Bound states of a tree with ten attractive vertices and three leads

The wires are AB, DG, HI, HK of length 1; AC, BE, CD, EF, FH, IJ, IL, LM of length 2. Half-infinite leads start at G, I and L. A continuous ψ has the energy ∫ψ′² + Σαψ(vertex)², with α = −1 at A, B, C, D, E, F, G, I, L and M; α = 0 at H, J and K. Count the levels λ = −κ² below the continuum, and bound them.

Bounds on λ and κ are rounded outwards (lower ones down, upper ones up), and for the supersolution κ coth κℓ is rounded down and κ/sinh κℓ up. Percentages and factors come from the printed bounds, and are rounded up.

For given vertex values, named after the vertices, the least energy is approached with ψ linear on the wires and nearly constant on the leads:

A²/2 + B²/2 + D²/2 + 5H²/2 + I² + J²/2 + K² − M²/2 − 2AB − AC − BE − CD − 2DG − EF − FH − 2HI − 2HK − IJ − IL − LM
= (1/2)(J − I)² + (K − H)² − (1/2)(M + L)² + (1/2)(L − I)² + (1/2)(A − 2B − C)² − (3/2)(B + 2C/3 + E/3)² + (1/6)(C − 3D + 2E)² − (D − E + G)² + (G − E)² − (1/2)(E + F)² + (1/2)(F − H)² + (H − I)² − I².

With five negative squares, there are exactly five negative levels.

Cutting every wire at its midpoint lowers all levels, and forcing ψ = 0 at a vertex's neighbours raises the lowest. Either way, each attractive vertex is left at the centre of a star, whose κ solves one equation.

vertex | cut star | pinned star
A, B, D | κ[tanh(κ/2) + tanh(κ)] = 1, κ ≤ 0.888 | unbound: Σ1/ℓ = 3/2 ≥ 1
C, E, F | κ[2 tanh(κ)] = 1, κ ≤ 0.772 | unbound: Σ1/ℓ = 1 ≥ 1
G | κ[1 + tanh(κ/2)] = 1, κ ≤ 0.739 | unbound: Σ1/ℓ = 1 ≥ 1
I | κ[1 + tanh(κ/2) + 2 tanh(κ)] = 1, κ ≤ 0.474 | unbound: Σ1/ℓ = 2 ≥ 1
L | κ[1 + 2 tanh(κ)] = 1, κ ≤ 0.514 | unbound: Σ1/ℓ = 1 ≥ 1
M | κ[tanh(κ)] = 1, κ ≤ 1.2 | κ[coth(2κ)] = 1, κ ≥ 0.957

So −1.44 ≤ λ₁ ≤ −0.915.

For given vertex values, the least energy plus κ²∫ψ² is a quadratic form. Its matrix Q has the diagonal α + κ×(leads) + Σκ coth κℓ and the off-diagonals −κ/sinh κℓ. At κ = 1.01, (κ coth κℓ, κ/sinh κℓ) is (1.318, 0.849) for ℓ = 1; (1.046, 0.273) for ℓ = 2. Rounded down and applied to (1, 1, 1, 1, 1, 1, 1, 1, 1, 1, 1, 3, 20), Q gives

A: 1.364×1 − 0.849×1 − 0.273×1 = 0.242
B: 1.364×1 − 0.849×1 − 0.273×1 = 0.242
C: 1.092×1 − 0.273×(1 + 1) = 0.546
D: 1.364×1 − 0.273×1 − 0.849×1 = 0.242
E: 1.092×1 − 0.273×(1 + 1) = 0.546
F: 1.092×1 − 0.273×(1 + 1) = 0.546
G: 1.328×1 − 0.849×1 = 0.479
H: 3.682×1 − 0.273×1 − 0.849×(1 + 1) = 1.711
I: 3.420×1 − 0.849×1 − 0.273×(1 + 3) = 1.479
J: 1.046×1 − 0.273×1 = 0.773
K: 1.318×1 − 0.849×1 = 0.469
L: 2.102×3 − 0.273×(1 + 20) = 0.573
M: 0.046×20 − 0.273×3 = 0.101

Such a positive vector with no negative row (a supersolution) makes Q positive semidefinite, so λ₁ ≥ −1.0201. In general Q has one negative pivot for each level below −κ². Take the pivots from A to M.

At κ = 1 they are 1.35, 0.814, 0.981, 1.27, 0.978, 0.997, 0.744, 3.59, 3.19, 1.01, 1.10, 2.05, 0.00023, and at 0.999 the negative one is M's −0.00079, so −1.0000 ≤ λ₁ ≤ −0.9980.
At κ = 0.824 they are 1.10, 0.378, 0.488, 0.882, 0.349, 0.464, 0.011, 2.03, 2.42, 0.843, 0.754, 1.55, −0.183, and at 0.823 the negative ones are G's −0.0068 and M's −0.18, so −0.6790 ≤ λ₂ ≤ −0.6773.
At κ = 0.743 they are 1.00, 0.167, −0.107, 2.18, 1.93, 0.581, 0.0083, 1.58, 2.04, 0.762, 0.503, 1.30, −0.273, and at 0.742 the negative ones are C's −0.12, H's −0.95 and M's −0.27, so −0.5521 ≤ λ₃ ≤ −0.5505.
At κ = 0.562 they are 0.798, −0.331, 0.893, 0.611, 0.368, −0.063, 2.21, 1.35, 1.39, 0.575, 0.050, −0.315, 0.224, and at 0.561 the negative ones are B's −0.33, F's −0.069, K's −0.018 and M's −0.35, so −0.3159 ≤ λ₄ ≤ −0.3147.
At κ = 0.244 they are 0.559, −1.20, 0.271, −0.292, 1.10, −0.132, 5.88, 2.51, 0.952, 0.296, 0.338, −0.501, 0.00035, and at 0.243 the negative ones are B's −1.2, D's −0.30, F's −0.14, L's −0.51 and M's −0.011, so −0.05954 ≤ λ₅ ≤ −0.05904.

Against those upper bounds, κ² of the deepest cut stars overstates the binding energies by at most 45%, 17%, 44%, a factor of 2.6 and a factor of 11, and the supersolution, with κ set just above the numerical ground state's, overstates the first by at most 2.3%.

With R the inverse of the zero-energy form's matrix, changing one α by −1/Rᵥᵥ makes that form singular, and a level passes through zero.

vertex | α | Rᵥᵥ | the count becomes
A | −1 | 0 | 5 for every α
B | −1 | 2 | 6 for α < −3/2
C | −1 | 6 | 6 for α < −7/6 ≈ −1.17
D | −1 | 0 | 5 for every α
E | −1 | 0 | 5 for every α
F | −1 | 2 | 6 for α < −3/2
G | −1 | 1 | 6 for α < −2
H | 0 | 0 | 5 for every α
I | −1 | −1 | 4 for α ≥ 0
J | 0 | 1 | 6 for α < −1
K | 0 | 1 | 6 for α < −1
L | −1 | 1 | 6 for α < −2
M | −1 | −1 | 4 for α ≥ 0